The band edge of a layered potential

(a) A particle on the line has H = −d²/dx² + V (ħ²/2m = 1). V is periodic, and each period has layers of widths w = (1, 1/2, 1/2, 1/2, 1) and heights h = (0, 4, 3, 4, 1). Enclose the bottom E₀ of the spectrum.
(b) As in (a), with h = (0, 10, 3, 4, 1).
(c) As in (a), with h = (0, 16, 3, 4, 1).

Bounds are rounded outwards (lower ones down, upper ones up), the free gap is rounded down, and the rank-one test's sum is rounded up. Percentages come from the rounded numbers as printed.

(a) The bottom belongs to a periodic function, and H ≥ V + W′ − W² for any W. The mean of V is μ = (2 + 3/2 + 2 + 1)/(7/2) = 13/7, an upper bound. With W′ = μ − V, W passes the interfaces at 0, 13/7, 11/14, 3/14, −6/7, 0 plus a constant, so centring it gives E₀ ≥ 13/7 − (19/14)² = 3/196 > 0.015.

On one period −d²/dx² ≥ Δ(1 − |1⟩⟨1|), with Δ ≤ 4π²/(Σw)², the free gap, and |1⟩ the normalized constant. By Cauchy–Schwarz, H ≥ E if E < Δ and Σw/(h + Δ − E) ≤ Σw/Δ. Here 16π²/49 > 16/5 = Δ, and E = 7/6 passes the rank-one test: 30/61 + 15/181 + 15/151 + 15/181 + 30/91 ≤ 1.0866 ≤ 35/32. So E₀ ≥ 7/6 > 1.166.

For an upper bound let g be periodic with mean zero and g″ = V − μ, so that ∫Vg = −∫g′². At depth t in each layer, the first-order correction is
  g = 31/56 + 5t/14 − 13t²/14: ∫g′² = 361/588, ∫g² = 9907/47040
  g = −1/56 − 3t/2 + 15t²/14: ∫g′² = 201/392, ∫g² = 351/6272
  g = −1/2 − 3t/7 + 4t²/7: ∫g′² = 1/42, ∫g² = 461/2940
  g = −4/7 + t/7 + 15t²/14: ∫g′² = 109/392, ∫g² = 1969/18816
  g = −13/56 + 17t/14 − 3t²/7: ∫g′² = 19/28, ∫g² = 5003/47040
In all ∫g′² = 59/28, ∫g² = 203/320 and ∫(V − μ)g² = 23/560. So 1 + (3/4)g gives E₀ ≤ 13/7 + (−885/448 + 207/8960)/(7/2 + 1827/5120) = 3811/2821 < 1.351.

So 1.166 ≤ E₀ ≤ 1.351, a gap of 36% of the depth below V's mean (0.520). Numerically (uncertified) E₀ ≈ 1.3373. On the same scale the lower bounds 0.015 and 1.166 miss it by 254% and 33%, and the upper bounds 1.858 and 1.351 by 100% and 2.6%.

(b) The mean of V is μ = (5 + 3/2 + 2 + 1)/(7/2) = 19/7, an upper bound. With W′ = μ − V, W passes the interfaces at 0, 19/7, −13/14, −15/14, −12/7, 0 plus a constant, so centring it gives E₀ ≥ 19/7 − (31/14)² = −429/196 > −2.19, no better than min V.

Here 16π²/49 > 16/5 = Δ, and E = 5/4 passes the rank-one test: 20/39 + 10/239 + 10/99 + 10/119 + 20/59 ≤ 1.079 ≤ 35/32. So E₀ ≥ 5/4 = 1.25.

At depth t in each layer, the first-order correction is
  g = 7/8 − t/14 − 19t²/14: ∫g′² = 223/84, ∫g² = 15523/47040
  g = −31/56 − 39t/14 + 51t²/14: ∫g′² = 57/56, ∫g² = 14421/31360
  g = −29/28 + 6t/7 + t²/7: ∫g′² = 127/294, ∫g² = 3959/11760
  g = −4/7 + t + 9t²/14: ∫g′² = 349/392, ∫g² = 5093/94080
  g = 5/56 + 23t/14 − 6t²/7: ∫g′² = 169/196, ∫g² = 20987/47040
In all ∫g′² = 41/7, ∫g² = 911/560 and ∫(V − μ)g² = 3637/1960. So 1 + (2/3)g gives E₀ ≤ 19/7 + (−328/63 + 3637/4410)/(7/2 + 911/1260) = 62453/37247 < 1.68.

So 1.25 ≤ E₀ ≤ 1.68, a gap of 39% of the depth below V's mean (1.10). Numerically (uncertified) E₀ ≈ 1.613. On the same scale the lower bounds −2.19 and 1.25 miss it by 346% and 33%, and the upper bounds 2.72 and 1.68 by 101% and 6.1%.

(c) The mean of V is μ = (8 + 3/2 + 2 + 1)/(7/2) = 25/7, an upper bound. With W′ = μ − V, W passes the interfaces at 0, 25/7, −37/14, −33/14, −18/7, 0 plus a constant, so centring it gives E₀ ≥ 25/7 − (87/28)² = −4769/784 > −6.09, no better than min V.

Here 16π²/49 > 16/5 = Δ, and E = 5/4 passes the rank-one test: 20/39 + 10/359 + 10/99 + 10/119 + 20/59 ≤ 1.065 ≤ 35/32. So E₀ ≥ 5/4 = 1.25.

At depth t in each layer, the first-order correction is
  g = 67/56 − t/2 − 25t²/14: ∫g′² = 3697/588, ∫g² = 5423/9408
  g = −61/56 − 57t/14 + 87t²/14: ∫g′² = 813/392, ∫g² = 40119/31360
  g = −11/7 + 15t/7 − 2t²/7: ∫g′² = 589/294, ∫g² = 1013/1680
  g = −4/7 + 13t/7 + 3t²/14: ∫g′² = 757/392, ∫g² = 4157/94080
  g = 23/56 + 29t/14 − 9t²/7: ∫g′² = 229/196, ∫g² = 51587/47040
In all ∫g′² = 377/28, ∫g² = 8063/2240 and ∫(V − μ)g² = 41927/3920. So 1 + (1/2)g gives E₀ ≤ 25/7 + (−1131/112 + 41927/15680)/(7/2 + 8063/8960) < 1.89.

So 1.25 ≤ E₀ ≤ 1.89, a gap of 35% of the depth below V's mean (1.84). Numerically (uncertified) E₀ ≈ 1.736. On the same scale the lower bounds −6.09 and 1.25 miss it by 425% and 26%, and the upper bounds 3.58 and 1.89 by 100% and 8.4%.